Ground-state phase diagram of the 3-state Potts model on the rectangular lattice

The infinite rectangular lattice consists of the integer points (x, y), with metric R² = x² + 2y². Each site has one of 3 colours s, and H = Σ J δ(sᵢ, sⱼ), counting each pair once, with couplings labelled by symmetry class.

class | R² | example | pairs per site
1 | 1 | (0,0) to (1,0) | 1
2 | 2 | (0,0) to (0,1) | 1
8 | 11 | (0,0) to (3,1) | 2

Bound the ground-state energy per site, E₀, for all real J₁, J₂ and J₈.

With spatial averages P = ⟨δ(sᵢ, sⱼ)⟩, the energy per site is E = J₁P₁ + J₂P₂ + 2J₈P₈. An inequality that holds in every state of a small cluster can be averaged over all the cluster's symmetry images. That makes it a linear constraint on these moments in any configuration, periodic or not. Below, a, b, c, … are the values on a cluster's sites, in order, and brackets give the classes of their pairs.

On the 5-site cluster a (−1,1), b (0,1), c (0,0), d (1,0), e (2,0) [ab, cd, de in class 1; bc in 2; ea in 8], one of a = b, b = c, c = d, d = e, e ≠ a must fail. Their failure rates obey 3(1 − P₁) + (1 − P₂) + (P₈) ≥ 1, or L₁ = 3 − 3P₁ − P₂ + P₈ ≥ 0.
On the 5-site cluster a (0,0), b (1,0), c (2,0), d (−1,1), e (0,1) [ab, bc, de in 1; ea in 2; cd in 8], one of a = b, b = c, c = d, d = e, e ≠ a must fail. Their failure rates obey 3(1 − P₁) + (1 − P₈) + (P₂) ≥ 1, or L₂ = 3 − 3P₁ + P₂ − P₈ ≥ 0.

These, with the obvious P₁ ≥ 0, P₂ ≥ 0, 1 − P₂ ≥ 0, P₈ ≥ 0 and 1 − P₈ ≥ 0, enclose a polytope with 8 vertices. As E is linear, its least value at a vertex bounds E₀ from below.

vertex | k with Lₖ = 0 | P₁ | P₂ | P₈ | E
I | 1, 2 | 1 | 1 | 1 | J₁ + J₂ + 2J₈
II | 1, 2 | 1 | 0 | 0 | J₁
III | – | 0 | 1 | 0 | J₂
IV | – | 0 | 0 | 1 | 2J₈
V | – | 0 | 1 | 1 | J₂ + 2J₈
VI | – | 0 | 0 | 0 | 0
VII | 1 | 2/3 | 1 | 0 | (2J₁ + 3J₂)/3
VIII | 2 | 2/3 | 0 | 1 | (2J₁ + 6J₈)/3

Periodic structures realize these:
I: colour 1 everywhere.
II: colour 1 where y ≡ 0 mod 2; otherwise colour 2 (2-site cell).
III: colour 1 where x ≡ 0 mod 2; otherwise colour 2 (2-site cell).
IV: colour 1 where x + y ≡ 0 mod 2; otherwise colour 2 (2-site cell).
V: colour 1 where x ≡ 0 mod 3; colour 2 for 1; otherwise colour 3 (3-site cell).
VI: colour 1 where x − y ≡ 0 mod 3; colour 2 for 2; otherwise colour 3 (3-site cell).
VII: colour 1 where x ≡ 0, 1, 2 mod 6; otherwise colour 2 (6-site cell).
VIII: colour 1 where x + 3y ≡ 0, 1, 2 mod 6; otherwise colour 2 (6-site cell).

As all 8 are realized, the bound is always exact. A realized vertex is a ground state wherever no adjacent vertex (in brackets) is lower, for example:
II: J₂ + 2J₈ ≥ 0 (I), J₁ ≤ 0 (VI), 3J₂ ≥ J₁ (VII), 6J₈ ≥ J₁ (VIII).
III: J₈ ≥ 0 (V), J₂ ≤ 0 (VI), J₁ ≥ 0 (VII).
IV: J₂ ≥ 0 (V), J₈ ≤ 0 (VI), J₁ ≥ 0 (VIII).
V: J₁ ≥ 0 (I), J₈ ≤ 0 (III), J₂ ≤ 0 (IV).
VI: J₁ ≥ 0 (II), J₂ ≥ 0 (III), J₈ ≥ 0 (IV).
VII: J₁ + 6J₈ ≥ 0 (I), J₁ ≥ 3J₂ (II), J₁ ≤ 0 (III).
VIII: J₁ + 3J₂ ≥ 0 (I), J₁ ≥ 6J₈ (II), J₁ ≤ 0 (IV).

The last table starts from the box in which each moment has its own range, and admits the Lₖ by cluster size. It counts the region's vertices and those that a structure realizes. The searches whose results were kept took under 0.01 s, with candidate clusters and inequalities already listed.

inequalities | vertices | realized | relative volume
none | 8 | 6 | 1.13
up to 5 sites | 8 | 8 | 1.00